Bazley's bounds for two particles in a two-dimensional trap, with inverse-quartic repulsion

Two particles in ℝ² have H = ½(p₁² + p₂² + r₁² + r₂²) + V in oscillator units, with V = 200/r⁴ at distance r. E is the second level with relative angular momentum 5 (as for polarized fermions) and an unexcited centre of mass.

Bounds are rounded outwards (lower ones down, upper ones up). Gaps come from the printed numbers.

Write the state as f(r) times the free r⁵ exp(−r²/4). On f, H = 7 + K + V, and means ⟨…⟩ have the weight r¹¹ exp(−r²/2). Here Krᵏ = k rᵏ − k(k + 10) rᵏ⁻², so Kr² = −24 + 2r². ⟨Krᵏ⟩ = 0 gives ⟨r⁻⁴⟩ = 1/80, ⟨r⁻²⟩ = 1/10, ⟨r²⟩ = 12, ⟨r⁴⟩ = 168, ⟨r⁶⟩ = 2688 and ⟨r⁸⟩ = 48384.

K has eigenfunctions f₀ = 1 and f₁ = 1 − (1/12)r², at 0 and 2, and ⟨f₁²⟩ = ⟨1 − (1/6)r² + (1/144)r⁴⟩ = 1 − 2 + 7/6 = 1/6. If P projects on the first n, Schwarz's inequality gives Bazley's V ≥ P(PV⁻¹P)⁻¹P. K plus this smaller operator is an n × n matrix with all other levels untouched, so its levels are lower bounds. V⁻¹ = r⁴/200 needs
⟨f₀|r⁴|f₀⟩ = ⟨r⁴⟩ = 168
⟨f₀|r⁴|f₁⟩ = ⟨r⁴ − (1/12)r⁶⟩ = 168 − 224 = −56
⟨f₁|r⁴|f₁⟩ = ⟨r⁴ − (1/6)r⁶ + (1/144)r⁸⟩ = 168 − 448 + 336 = 56.
Normalized, V⁻¹ ≈ [[0.8400, −0.6859], [−0.6859, 1.680]], which is inverted before rounding.
For n = 2, inverting and adding K gives [[1.786, 0.729], [0.729, 2.893]], with second eigenvalue 2.3395 + √(0.5535² + 0.729²) ≈ 3.255 < 4, so E − 7 ≥ 3.254.

From above, ⟨1/r⁴ − (1/12)/r²⟩ = 1/80 − 1/120 = 1/240 and ⟨1/r⁴ − (1/6)/r² + 1/144⟩ = 1/80 − 1/60 + 1/144 = 1/360 give the Ritz matrix [[2.500, 2.041], [2.041, 5.333]], with second eigenvalue 3.9165 + √(1.4165² + 2.041²) ≈ 6.401. Here are the bounds on E − 7, with gaps relative to V's shift of this level, about 1.64.
n | lower | upper | gap
2 | 3.254 | 6.402 | 192%
3 | 3.630 | 3.654 | 1.5%
4 | 3.633 | 3.650 | 1.0%
8 | 3.6387 | 3.6400 | 0.079%
16 | 3.6396900 | 3.6396941 | 0.00025%
32 | 3.639691470 | 3.639691543 | 4.5×10⁻⁶%
Inner projections and Rayleigh–Ritz on 16 powers of r, odd ones included (0.10 s), give 3.639691532 ≤ E − 7 ≤ 3.639691545. Altogether 10.639691532 ≤ E ≤ 10.639691543.